Electron capture from hydrogen (n = 3) into C⁵⁺ (n = 13)

An electron in ℝ³ has H = −½Δ − 6/r_A − 1/r_B in atomic units, with A and B fixed R apart. In ξ = (r_A+r_B)/R and η = (r_B−r_A)/R, the level 13qδ of CH⁶⁺ has axial angular momentum m = 2, no node in ξ and 10 nodes in η, and 14rδ has one more in η (the names are those of the united atom). How close do their energies E come for 70 ≤ R ≤ 100?

Bounds are rounded outwards (lower ones down, upper ones up). Percentages and the tables' bounds on the gap come from the printed numbers.

A's n = 13 parabolic state with n₁ = 0, n₂ = 10 has E ≈ −18/169 − 1/R − 65/(2R²) − 1014/R³, and B's n = 3 state with n₂ = 0 has E ≈ −1/18 − 6/R + 216/R³. To order 1/R these uncertified curves meet at 5/(155/3042) = 98.1, and with all their terms at 87.7. Their combinations have 10 + 0 = 10 or 11 nodes in η.

With E = −2p²/R², 2r_Ar_B(H−E) is the sum of X = −∂(ξ²−1)∂ + 4/(ξ²−1) + p²(ξ²−1) − 7Rξ on ξ > 1 and Y = −∂(1−η²)∂ + 4/(1−η²) + p²(1−η²) − 5Rη on |η| < 1. Both levels use X's lowest eigenvalue α, with Y's eleventh or twelfth β. Those never coincide, so 13qδ and 14rδ can't cross. As α + β grows with p and vanishes at a level, the level is above a trial energy exactly when α + β > 0 there. On Laguerre and Legendre series, X and Y are diagonal plus a sum of squares. Dropping the squares beyond a cut gives exact floors under α and β, and zeroing the coefficients beyond it gives ceilings.
At R = 86.56 and p = 21.64, 13qδ has α ≤ −521.57 and β ≤ 521.49, so α + β ≤ −0.08, and 14rδ has α ≥ −521.58 and β ≥ 521.67, so α + β ≥ 0.09. In Y, 468.3(1−η²) − 432.8η crests at η = −0.46 with the value 568.3, 46.8 above 13qδ's β ≈ 521.5, so the electron has to tunnel from B to A.

At 86.56, cuts at N Laguerre and L Legendre terms give:
N | L | 13qδ | 14rδ | apart by at least | time
3 | 27 | [−0.161, −0.124] | [−0.145, −0.121] | overlap | 30 ms
3 | 30 | [−0.1281, −0.1249] | [−0.1260, −0.1243] | overlap | 30 ms
3 | 33 | [−0.12592, −0.12500] | [−0.12554, −0.12492] | overlap | 30 ms
4 | 36 | [−0.1250473, −0.1250373] | [−0.1249674, −0.1249573] | 0.0000699 | 30 ms
5 | 36 | [−0.1250391, −0.1250377] | [−0.1249591, −0.1249578] | 0.0000786 | 40 ms
5 | 39 | [−0.1250382, −0.1250379] | [−0.1249582, −0.1249579] | 0.0000797 | 40 ms

From 70 to 100 the two trade places. The last column has each one's probability (uncertified) of being on B's side of the crest in Y's potential.
R | 13qδ | 14rδ | gap ≤ | on B
70 | [−0.1418, −0.1417] | [−0.1338, −0.1337] | 0.0081 | 0.98, 0.09
86.2 | [−0.12531, −0.12530] | [−0.12512, −0.12511] | 0.00020 | 0.94, 0.06
86.45 | [−0.125110, −0.125109] | [−0.125015, −0.125014] | 9.6×10⁻⁵ | 0.76, 0.24
86.56 | [−0.12503799, −0.12503798] | [−0.12495801, −0.12495800] | 8.00×10⁻⁵ | 0.49, 0.51
86.7 | [−0.12497, −0.12496] | [−0.12487, −0.12486] | 0.00011 | 0.18, 0.82
87 | [−0.12486, −0.12485] | [−0.12464, −0.12463] | 0.00023 | 0.03, 0.97
100 | [−0.1213, −0.1212] | [−0.1156, −0.1155] | 0.0058 | <0.01, >0.99

A table says nothing between its rows, but the product RE falls as R grows, by the virial theorem. So on a stretch [x, y] the gap is at least (y × 14rδ's floor at y − x × 13qδ's ceiling at x)/y. For instance,
on [95.5, 100], (95.5×0.1223 − 100×0.1156)/100 ≥ 0.00119;
on [92.6, 95.5], (92.6×0.1231 − 95.5×0.1185)/95.5 ≥ 0.000861;
on [90.6, 92.6], (90.6×0.1236 − 92.6×0.1205)/92.6 ≥ 0.000430;
on [86.587, 86.615], (86.587×0.125022 − 86.615×0.124925)/86.615 ≥ 5.65×10⁻⁵;
on [86.56, 86.587], (86.56×0.125037 − 86.587×0.124942)/86.587 ≥ 5.60×10⁻⁵;
on [86.533, 86.56], (86.533×0.125054 − 86.56×0.124959)/86.56 ≥ 5.59×10⁻⁵;
on [86.503, 86.533], (86.503×0.125073 − 86.533×0.124974)/86.533 ≥ 5.56×10⁻⁵;
on [75.2, 79.2], (75.2×0.1356 − 79.2×0.1281)/79.2 ≥ 0.000651;
on [70, 75.2], (70×0.1417 − 75.2×0.1303)/75.2 ≥ 0.00160.
33 stretches prove a gap of at least 5.00×10⁻⁵, 61 stretches (2.7 s) prove 7.50×10⁻⁵, and 116 stretches (4.8 s) prove 7.90×10⁻⁵. So the least gap is in [7.90×10⁻⁵, 8.00×10⁻⁵], which fixes it to 1.3%; its top end is 0.14% of hydrogen's n = 3 binding energy.

The slopes of the two series differ by 5/R² − 65/R³ − 3690/R⁴ = 0.000501 at R = 86.6. With that, Landau–Zener theory (no bound) gives even odds of capture in one passage at the radial speed π(8.00×10⁻⁵)²/(2 ln 2 × 0.000501) = 2.9×10⁻⁵.